Weighted Anderson clusters for a spin-(3/2, 1) Heisenberg strip with two sites, one triangle and one square per cell

Each cell n ∈ ℤ has spins aₙ and bₙ of lengths 3/2 and 1 (ħ = 1), and

H = Σₙ [−aₙ·bₙ + aₙ·aₙ₊₁ − aₙ·bₙ₊₁ − bₙ·aₙ₊₂].

Bound the ground-state energy per cell, e, by sharing each coupling among its copies in a finite cluster, equally and then optimally.

Gaps come from the printed, rounded bounds.

If the translates of K add up to H, then e is at least K's lowest level. All bounds are verified and rounded outwards. On the consecutive sites a₁, b₁, a₂, b₂, a₃ (written a₁…a₃), equal shares give

K = −(1/2) (a₁·b₁ + a₂·b₂) + (1/2) (a₁·a₂ + a₂·a₃) − a₁·b₂ − b₁·a₃.

The lowest sectors of K begin at −4.947 for total spin 3/2 (24 multiplets), −5.513 for 5/2 (24), −5.951 for 7/2 (18) and −5.160 for 9/2 (10). So e ≥ −5.951.

The lowest multiplet has ⟨a₁·b₁⟩ = 1.50 and ⟨a₂·b₂⟩ = −0.70; ⟨a₁·a₂⟩ = −2.54 and ⟨a₂·a₃⟩ = −3.09. To first order, moving part of a positive coupling to a copy with a higher mean, or of a negative coupling to a copy with a lower mean, raises the level. Optimizing and rounding gives

K = −a₂·b₂ + 0.75 a₁·a₂ + 0.25 a₂·a₃ − a₁·b₂ − b₁·a₃.

The lowest sectors of K begin at −4.910 for total spin ½, −5.017 for 3/2, −5.066 for 5/2 and −5.017 for 7/2. So e ≥ −5.066. This cluster's −5.042 in the table below uses the shares before rounding.

Matrix-product states of bond dimension χ give e ≤ −4.143 (χ = 2), −4.267 (χ = 4), −4.359 (χ = 8), −4.531 (χ = 16), −4.581 (χ = 32) and −4.598 (χ = 48). For 5 of the 8 clusters tried, picked by their results, the table has the lower bound with equal shares, that level's total spin, and the bound with optimized shares. A gap is the distance to −4.598 as a fraction of |e| ≈ 4.598.

cluster | spins | states | equal shares | total spin | gap | optimized | gap | time
a₁…a₃ | 5 | 576 | −5.951 | 7/2 | 29% | −5.042 | 9.7% | 0.06 s
a₁…b₃ | 6 | 1728 | −5.379 | 7/2 | 17% | −4.897 | 6.5% | 0.1 s
a₁…a₄ | 7 | 6912 | −5.118 | 1 | 11% | −4.873 | 6.0% | 0.5 s
a₁…b₄ | 8 | 20736 | −4.983 | 2 | 8.4% | −4.804 | 4.5% | 2 s
b₁…a₅ | 8 | 20736 | −5.138 | 2 | 12% | −4.847 | 5.4% | 3 s

So −4.804 ≤ e ≤ −4.598. The lower bound comes from the row a₁…b₄, whose shares are listed below. Optimized, a₁…b₃ already beats the −4.983 of eight spins with equal shares. On a₁…b₃ optimizing gains 0.482. With the rest kept equal, reweighting aₙ·bₙ and aₙ·bₙ₊₁ alone recovers 99% of the unrounded gain; aₙ·aₙ₊₁ alone, under 0.1% (separate gains need not add up).

On a₁…b₄, the rounded shares below, listed from left to right, prove e ≥ −4.804. At the optimum, some state of the lowest level gives all copies of a term one mean. The means are uncertified.

term | copies' means at equal shares | new shares | common mean at the optimum | trial state
aₙ·bₙ | 1.19, 0.46, −0.24, −0.01 | −0.01, −0.17, −0.4, −0.42 | 0.490 | 0.634
aₙ·aₙ₊₁ | −2.89, −2.34, −2.62 | 0.19, 0.44, 0.37 | −2.447 | −2.378
aₙ·bₙ₊₁ | 0.04, 0.94, 0.74 | −0.19, −0.37, −0.44 | 0.392 | 0.151
bₙ·aₙ₊₂ | 1.44, 1.44 | −0.57, −0.43 | 1.474 | 1.436

With coupling J on aₙ·bₙ, aₙ·bₙ₊₁ and bₙ·aₙ₊₂, the cluster a₁…a₃ has these rounded best shares. The upper bounds use χ ≤ 16.

J | equal-share bound | shares of aₙ·bₙ | aₙ·aₙ₊₁ | e ≥ | e ≤
−0.25 | −3.683 | 0.1, −0.35 | 0.5, 0.5 | −3.330 | −3.133
−0.5 | −4.416 | 0.1, −0.6 | 0.6, 0.4 | −3.837 | −3.527
−1.5 | −7.544 | 0, −1.5 | 0.75, 0.25 | −6.452 | −5.650
−2 | −9.181 | 0, −2 | 1, 0 | −7.75 | −7.137